Two-mode Dicke model of 10 qubits

N = 10 qubits with Pauli matrices X, Y, Z couple to two untruncated modes through q = a + a†, q′ = b + b† and y = ΣXᵢ/√N. In units of a's quantum,
H = a†a + 4b†b + 0.5ΣZᵢ + 0.3qy + 0.5q′y.
Enclose the ground energy E over all spin sectors, and ⟨q²⟩.

Bounds and percentage ranges are rounded outwards (lower ends down, upper ends up), and product states' energies are rounded up. Gaps and percentage errors come from the printed numbers.

With |A|² = A†A, a†a = |a − a†|²/4 + q²/4 − 1/2, so the commuting coordinates x = (q, q′, y) have the potential xᵀKx/4, with K = [1, 0, 0.6; 0, 4, 1; 0.6, 1, 0]. The qubits' splitting is Δ = 1. If their total spin were an oscillator (Holstein–Primakoff), the squared frequencies would be the eigenvalues of diag(1, 4, 1)(K + diag(0, 0, 1)), so z³ − 18z² + 28.64z − 6.24 = 0 and z ≈ 0.260, 1.48, 16.3. The unrounded roots estimate E as (Σ√z − 6)/2 − 5 ≈ −5.12105. A product state with ⟨X⟩ = 0, and each mode in its best Gaussian state, gives E ≤ −5.00000. Ritz's method on 19470 permutation-symmetric states about it gives E ≤ −5.11644, a gain of C ≈ 0.116.

From below, subtract |A|²/4 for one operator A on each mode and each qubit, as if the ground state were a Gaussian in x.
For a: A = (a − a†) + 0.942q − 0.014q′ + 0.341y. Its commutator leaves (0.942 − 1)/2 = −0.029.
For b: A = 2(b − b†) − 0.028q + 1.989q′ + 0.416y. Its commutator leaves (3.978 − 4)/2 = −0.011.
For a qubit: A = −icY + 1.023(X − y/√10) + (0.334q + 0.204q′ + 0.869y)/√10. Its own X has the weight 1.023 + (0.869 − 1.023)/10 = 1.0076, so c = 1/1.0076 ≈ 0.9924573 makes the commutator supply 0.5Z. In the sum over the group, Σ(X − y/√N)² = N − y² and its cross terms cancel, so the group costs 10(c² + 1.023²)/4 ≤ 5.07876.
Let W's rows be the linear forms in x that end each A. What is left of K is
K + diag(0, 0, 1.023²) − WᵀW = [0.000296, 0.000744, 0.00018; 0.000744, 0.002067, 0.000074; 0.00018, 0.000074, 0.002031].
That is positive semidefinite, with the nonzero pivots 3.0e-4, 2.0e-4, 0.0012, so E ≥ −0.029 − 0.011 − 5.07876 = −5.11876.

With more digits, and with parts of W left out:
restriction | lower bound | gap/C | time
no x in the modes' A (adiabatic) | −7.501 | 21 | 10 ms
W diagonal | −6.112 | 8.6 | 9 ms
no q or q′ in the qubits' A | −5.181 | 0.56 | 9 ms
no y in the modes' A | −5.380 | 2.3 | 10 ms
no restriction | −5.11742 | 0.0084 | 10 ms
The oscillator estimate is too low by 3.1% to 4.0% of C.

Re-optimized squares give H + 0.05q² ≥ −5.05957 and H − 0.01q² ≥ −5.1301. Subtracting E ≤ −5.11644 and dividing shows 1.1374 ≤ ⟨q²⟩ ≤ 1.366 in the ground state, where a's vacuum has 1.

With one thing changed, and C taken afresh in each row:
change | product state's ⟨X⟩ | its energy | oscillator estimate | E | gap/C
mode–qubit couplings × 0.25 | 0 | −5.0000000 | −5.0060051 | [−5.0060000, −5.0059988] | 2.0e-4
× 0.5 | 0 | −5.000000 | −5.024903 | [−5.024804, −5.024785] | 7.7e-4
× 0.75 | 0 | −5.00000 | −5.06003 | [−5.05936, −5.05921] | 0.0025
× 1.5 | 0.685 | −5.252 | unstable | [−5.528, −5.450] | 0.39
× 2 | 0.912 | −7.124 | unstable | [−7.315, −7.175] | 2.7
each N × 4 | 0 | −20.00000 | −20.12105 | [−20.12008, −20.11976] | 0.0027
each N × 20 | 0 | −100.000000 | −100.121050 | [−100.120853, −100.120782] | 5.9e-4